Two strictly correlated electrons in a nanocrystal of 7 cubes

In continuous space, the density ρ is constant on unit cubes, listed with their lowest corners: A (1,0,0) 0.3, B (1,1,0) 0.95, C (0,0,1) 0.15, D (1,0,1) 0.2, E (0,0,2) 0.1, F (1,0,2) 0.15, G (1,1,2) 0.15. Pairs at distance d repel with w = 1/d. V is the least mean repulsion of any plan, a joint distribution of the 2 positions with density ρ.

Bounds on V are rounded outwards (lower ones down, upper ones up). Gaps come from the printed numbers.

With ∫rρ = (2.75, 2.1, 2.15) and ∫r²ρ = 10.800, the mean d² of a pair is at most 2(10.800 − 16.595/2) = 5.005, which would need a fixed centre of mass. As w is falling and convex in d², V ≥ 0.446.

A plan on cell centres becomes a continuous one, with the same distances, when all particles slide together across their cells. This one gives V ≤ 0.659:
probability | cells | d² | repulsion, rounded
0.25 | AB | 1 | 1.000
0.05 | AG | 5 | 0.447
0.15 | BC | 3 | 0.577
0.2 | BD | 2 | 0.707
0.1 | BE | 6 | 0.408
0.15 | BF | 5 | 0.447
0.1 | BG | 4 | 0.500

For a lower bound, take any plan and round each coordinate up or down at random, independently and without bias, to a mesh of spacing h. That adds a variance of h²/6 on average, so if w″ ≤ κ the repulsion rises by at most κh²/6 for each pair and axis, or κh²/2 in all. Lowering 1/d to (3c² − d²)/(2c³) for d < c makes κ = 2/c³. Whatever the plan, each cell's weight goes equally to its corners, giving node occupations m. So for any potential u on the nodes, the rounded plan costs at least the mesh bound, Σmu + min(repulsion − Σu), minimized over all their configurations. For h = 1 and c = 2.2, with an optimal u rounded:
y = 0, z = 0, x = 1, 2: m = 0.0375, 0.0375; u = 0.135, 0.096
y = 1, z = 0, x = 1, 2: m = 0.15625, 0.15625; u = 0.21, 0.193
y = 2, z = 0, x = 1, 2: m = 0.11875, 0.11875; u = 0.171, 0.154
y = 0, z = 1, x = 0, 1, 2: m = 0.01875, 0.08125, 0.0625; u = 0.081, 0.174, 0.135
y = 1, z = 1, x = 0, 1, 2: m = 0.01875, 0.2, 0.18125; u = 0.163, 0.304, 0.257
y = 2, z = 1, x = 1, 2: m = 0.11875, 0.11875; u = 0.238, 0.199
y = 0, z = 2, x = 0, 1, 2: m = 0.03125, 0.075, 0.04375; u = 0.06, 0.105, 0.088
y = 1, z = 2, x = 0, 1, 2: m = 0.03125, 0.09375, 0.0625; u = 0.086, 0.18, 0.163
y = 2, z = 2, x = 1, 2: m = 0.01875, 0.01875; u = 0.141, 0.124
y = 0, z = 3, x = 0, 1, 2: m = 0.0125, 0.03125, 0.01875; u = 0, 0.032, 0.017
y = 1, z = 3, x = 0, 1, 2: m = 0.0125, 0.05, 0.0375; u = 0.01, 0.049, 0.032
y = 2, z = 3, x = 1, 2: m = 0.01875, 0.01875; u = 0.032, 0.017
Rounded down, Σmu is 0.3509 and the minimum is 0.0735, with particles at (0, 0, 1) and (2, 2, 1).

Finer meshes, with upper bounds from sliding plans across cells of side h (the best of which stands for V in gap/V), give
h | nodes | c | mesh bound | κh²/2, rounded up | V ≥ | V ≤ | gap/V | time
1 | 30 | 2.2 | 0.424 | 0.094 | 0.330 | 0.659 | 63% | 0.01 s
1/2 | 129 | 1.9 | 0.479 | 0.037 | 0.442 | 0.545 | 20% | 0.2 s
1/3 | 340 | 1.8 | 0.493 | 0.020 | 0.473 | 0.527 | 10% | 0.2 s
1/4 | 705 | 1.7 | 0.501 | 0.013 | 0.488 | 0.521 | 6.3% | 0.7 s

Averages over the finest plan (uncertified):
one electron in | its partner's position | distance
A, around (1.5, 0.5, 0.5) | (1.5, 1.8, 1.0) | 1.7
B, around (1.5, 1.5, 0.5) | (1.2, 0.6, 1.6) | 2.0
C, around (0.5, 0.5, 1.5) | (1.8, 1.4, 0.5) | 2.0
D, around (1.5, 0.5, 1.5) | (1.4, 1.7, 0.3) | 1.8
E, around (0.5, 0.5, 2.5) | (1.6, 1.2, 0.7) | 2.4
F, around (1.5, 0.5, 2.5) | (1.3, 1.3, 0.5) | 2.3
G, around (1.5, 1.5, 2.5) | (1.4, 1.0, 0.4) | 2.3